Ground state of 5 logarithmic charges on the interval (−1, 1) beside 3 fixed charges

5 classical unit charges move on the interval (−1, 1), with the pair energy −ln|x − x′|. Each also has the energy U(x) = −(1/2) ln|x + 1| − (1/2) ln|x| − 5 ln|x − 1|, from a charge 1/2 fixed at −1, a charge 1/2 fixed at 0 and a charge 5 fixed at 1. Find the lowest energy E₀, and how many charges lie on each side of 0.

Bounds, including the cost of any other n, are rounded outwards (lower ones down, upper ones up). Gaps come from the printed bounds.

With the order fixed, and the number n of charges left of 0, every term is convex, so the energy lies above its tangent plane and a stationary point is that sector's minimum. Following Stieltjes, let y = Π(x − x_i). The force on x_i from the other mobile charges is y″/(2y′), and must equal U′ = −(1/2)/(x + 1) − (1/2)/x − 5/(x − 1). So (x³ − x)y″ + (12x² + 9x − 1)y′ vanishes at all 5 zeros of y, and is a multiple of y. The leading power fixes the factor as 80x + λ, with λ still free.

Moving 80xy to the left leaves a tridiagonal eigenvalue problem for λ:
1 ↦ −80x
x ↦ −68x² + 9x − 1
x² ↦ −54x³ + 18x² − 4x
x³ ↦ −38x⁴ + 27x³ − 9x²
x⁴ ↦ −20x⁵ + 36x⁴ − 16x³
x⁵ ↦ 45x⁵ − 25x⁴
The leading minors of λ minus this matrix, by the three-term recursion, are
λ
λ² − 9λ − 80
λ³ − 27λ² − 190λ + 1440
λ⁴ − 54λ³ + 53λ² + 10944λ
λ⁵ − 90λ⁴ + 1389λ³ + 25452λ² − 278464λ − 875520
λ⁶ − 135λ⁵ + 4939λ⁴ − 10053λ³ − 1450304λ² + 6183360λ + 39398400

The last has 6 real roots. Each gives a y with a different n, as isolating its zeros in interval arithmetic shows, so every sector is covered. Σx and E use the unrounded zeros.
λ | Σx | zeros | n | E, at least
−14.692 | −2.985 | −0.971, −0.852, −0.651, −0.391, −0.119 | 5 | 4.1556
−3.582 | −2.429 | −0.968, −0.833, −0.603, −0.296, 0.271 | 4 | 3.334177
8.599 | −1.82 | −0.963, −0.805, −0.526, 0.099, 0.376 | 3 | 4.5559
25.752 | −0.962 | −0.952, −0.741, 0.047, 0.218, 0.466 | 2 | 8.3909
47.015 | 0.101 | −0.924, 0.028, 0.139, 0.318, 0.54 | 1 | 15.6000
71.908 | 1.345 | 0.019, 0.097, 0.228, 0.4, 0.601 | 0 | 26.9715
Each sector attains its E, so 3.334177 ≤ E₀ ≤ 3.334178, with n = 4. Any other n costs at least 0.82 more. For n = 4, y ≈ x⁵ + 2.429x⁴ + 1.872x³ + 0.3406x² − 0.1397x − 0.03900.

Cluster bounds, for comparison. Averaging over all subsets of m charges, E is 20/(m(m − 1)) times the mean energy of a subset in the weaker field tU, with t = (m − 1)/4. The same equation gives a subset's minimum. The last column is the gap per pair, relative to the unit coupling.
m | t | best positions | minimum | factor | lower bound | gap
2 | 1/4 | −0.943, −0.229 | −0.16899 | 10 | −1.690 | 50%
3 | 1/2 | −0.95, −0.575, 0.242 | 0.30931 | 10/3 | 1.031 | 23%
4 | 3/4 | −0.962, −0.756, −0.395, 0.26 | 1.44487 | 5/3 | 2.408 | 9.3%